Two-sided bounds for a Dirac particle in an inverse power

In the continuum in three dimensions (ħ = c = 1, unit mass), the radial Dirac equations are G′ + κG/r = (1 + E − V)F and F′ − κF/r = (1 − E + V)G, with V = −0.7/r^(3/4). Bound the lowest level above −1 for κ = −1 (1s1/2), κ = −2 (2p3/2) and κ = 1 (2p1/2). Errors are relative to the binding energy 1 − E.

Bounds are rounded outwards (lower ones down, upper ones up). Errors come from the printed numbers.

Eliminating F shows that Q = ∫[(G′ + κG/r)²/(1 + E − V) + (1 − E + V)G²] dr vanishes on an eigenfunction. Its denominator is positive for E > −1, as V ≤ 0. Completing the square with any guess y(r) for −F/G gives Q ≥ ∫(1 + y²)(L − E)G² dr, where L = V + (1 − y² + y′ − 2κy/r)/(1 + y²). So E ≥ inf L. Since Q falls as E rises, any G with Q < 0 at a trial energy under 1 puts a level below it (Talman's minimax). Averages are taken in G². From a simple start, and with coefficients from convex optimization, each step adds the term that does best and can be rounded and proved in interval arithmetic, with near ties going to the shorter formula. A few of the others, picked by rank, are compared with it, using unrounded and uncertified optima. The tables give L at a few radii, the lower bound's error, and the time to round and prove it. Errors are measured from the middle of a validated node count's interval.

Take κ = −1 (1s1/2).
1. With y = 0.32, L = V + (0.8976 + 0.64/r)/1.1024 ≥ 0.684, tightest at r ≈ 1.5.
2. Adding r/(2 + r) removes 85% of the error. That gain would be 98% as large with r/√(4 + r²) and 48% with r/(4 + r²). With y = 0.23 + 0.159r/(2 + r), y′ + 2y/r = 0.46/r + 0.318(3 + r)/(2 + r)² and L ≥ 0.7081, tightest at r ≈ 1.0 and 5.7.
3. Adding 1/(0.2 + r) removes 94% of the error. That gain would be 91% as large with r/√(0.25 + r²) and 29% with r e^(−0.5r). With y = 0.253 + 0.12496r/(2 + r) − 0.02545/(0.2 + r), y′ + 2y/r = 0.506/r + 0.24992(3 + r)/(2 + r)² − 0.12725(2 + 5r)/(r(1 + 5r)²) and L ≥ 0.71194, tightest at r ≈ 0.82 and 2.6.
4. Adding e^(−0.5r) removes 32% of the error. That gain would be 98% as large with r e^(−0.2r) and 26% with r/√(0.25 + r²). With y = 0.22 + 0.1692r/(2 + r) − 0.0237/(0.2 + r) + 0.02766e^(−0.5r), y′ + 2y/r = 0.44/r + 0.3384(3 + r)/(2 + r)² − 0.1185(2 + 5r)/(r(1 + 5r)²) + 0.01383(4/r − 1)e^(−0.5r) and L ≥ 0.71202, tightest at r ≈ 0.56 and 2.4.
A node count gives 0.7121894 < E < 0.7121895.
step | L(0.3) | L(1) | L(2.1) | L(3.7) | L(6) | error | time
1 | 1.023 | 0.695 | 0.689 | 0.709 | 0.728 | 9.8% | 20 ms
2 | 0.7841 | 0.7084 | 0.7095 | 0.7087 | 0.7082 | 1.4% | 0.1 s
3 | 0.71405 | 0.71198 | 0.71198 | 0.71215 | 0.71359 | 0.087% | 0.2 s
4 | 0.71236 | 0.71218 | 0.71204 | 0.71219 | 0.71258 | 0.059% | 0.3 s
G = r e^(−0.65r) has ⟨V⟩ ≈ −0.48278821 and ⟨0.65²/(1.712288 − V)⟩ ≈ 0.19507543, whose sum is below −0.287712, so E ≤ 0.712288 (0.034%). G = r^0.97 e^(−0.635r) has ⟨V⟩ ≈ −0.48462705 and ⟨(0.03/r + 0.635)²/(1.712204 − V)⟩ ≈ 0.19682999, whose sum is below −0.287796, so E ≤ 0.712204 (0.0051%). The Schrödinger equation gives about 0.7239, rest mass included, which these bounds exclude even without the node count.

Take κ = −2 (2p3/2).
1. With y = 0.2, L = V + (0.96 + 0.8/r)/1.04 ≥ 0.8674, tightest at r ≈ 4.6.
2. Adding 1/(5 + r) removes 93% of the error. That gain would be 99% as large with r/(2 + r). With y = 0.2455 − 0.487/(5 + r), y′ + 4y/r = 0.982/r − 0.487(20 + 3r)/(r(5 + r)²) and L ≥ 0.87224, tightest at r ≈ 3.7 and 12.
3. Adding e^(−r) removes 90% of the error. That gain would be 92% as large with r/√(4 + r²). With y = 0.2451 − 0.4913/(5 + r) − 0.0305e^(−r), y′ + 4y/r = 0.9804/r − 0.4913(20 + 3r)/(r(5 + r)²) + 0.0305(r − 4)e^(−r)/r and L ≥ 0.872587, tightest at r ≈ 4.4 and 11.
A node count gives 0.8726265 < E < 0.8726266.
step | L(2) | L(3.4) | L(5.7) | L(8.7) | L(10) | error | time
1 | 0.8915 | 0.8698 | 0.8683 | 0.8733 | 0.8755 | 4.1% | 10 ms
2 | 0.87467 | 0.87228 | 0.87237 | 0.87232 | 0.87228 | 0.30% | 0.1 s
3 | 0.872740 | 0.872625 | 0.872607 | 0.872608 | 0.872594 | 0.031% | 0.2 s
G = r² e^(−0.41r) has ⟨V⟩ ≈ −0.20823041 and ⟨0.41²/(1.872674 − V)⟩ ≈ 0.08090396, whose sum is below −0.127326, so E ≤ 0.872674 (0.037%). G = r^2.08 e^(−0.427r) has ⟨V⟩ ≈ −0.20864464 and ⟨(0.08/r − 0.427)²/(1.872638 − V)⟩ ≈ 0.08128184, whose sum is below −0.127362, so E ≤ 0.872638 (0.0090%).

Take κ = 1 (2p1/2).
1. With y = −0.3, L = V + (0.91 + 0.6/r)/1.09 ≥ 0.683, tightest at r ≈ 1.2.
2. Adding r/(0.5 + r) removes 99% of the error. That gain would be 94% as large with 1/(0.2 + r). With y = −3.01 + 3.24r/(0.5 + r), y′ − 2y/r = 6.02/r − 6.48(1 + 4r)/(1 + 2r)² and L ≥ 0.8613, tightest at r ≈ 5.5.
3. Adding r/(25 + r²) removes 49% of the error. That gain would be 84% as large with e^(−0.5r). With y = −3.035 + 3.284r/(0.5 + r) − 0.15r/(25 + r²), y′ − 2y/r = 6.07/r − 6.568(1 + 4r)/(1 + 2r)² + 0.15(25 + 3r²)/(25 + r²)² and L ≥ 0.86209, tightest at r ≈ 9.6.
A node count gives 0.8629223 < E < 0.8629224.
step | L(1) | L(2.8) | L(4.9) | L(7.8) | L(10) | error | time
1 | 0.685 | 0.708 | 0.735 | 0.755 | 0.765 | 131% | 10 ms
2 | 0.8660 | 0.8629 | 0.8614 | 0.8622 | 0.8637 | 1.2% | 0.1 s
3 | 0.86665 | 0.86238 | 0.86212 | 0.86213 | 0.86210 | 0.61% | 0.2 s
G = r² e^(−0.47r) has ⟨V⟩ ≈ −0.2306905 and ⟨(3/r − 0.47)²/(1.86335 − V)⟩ ≈ 0.0940381, whose sum is below −0.13665, so E ≤ 0.86335 (0.31%). G = r^1.78 e^(−0.421r) has ⟨V⟩ ≈ −0.23111113 and ⟨(2.78/r − 0.421)²/(1.863006 − V)⟩ ≈ 0.09411654, whose sum is below −0.136994, so E ≤ 0.863006 (0.061%).

Without the node counts, the best bounds above put E(−2) − E(−1) between 0.16038 and 0.16062, and E(1) − E(−2) between −0.01055 and −0.00958, which fixes the sign of this spin–orbit splitting.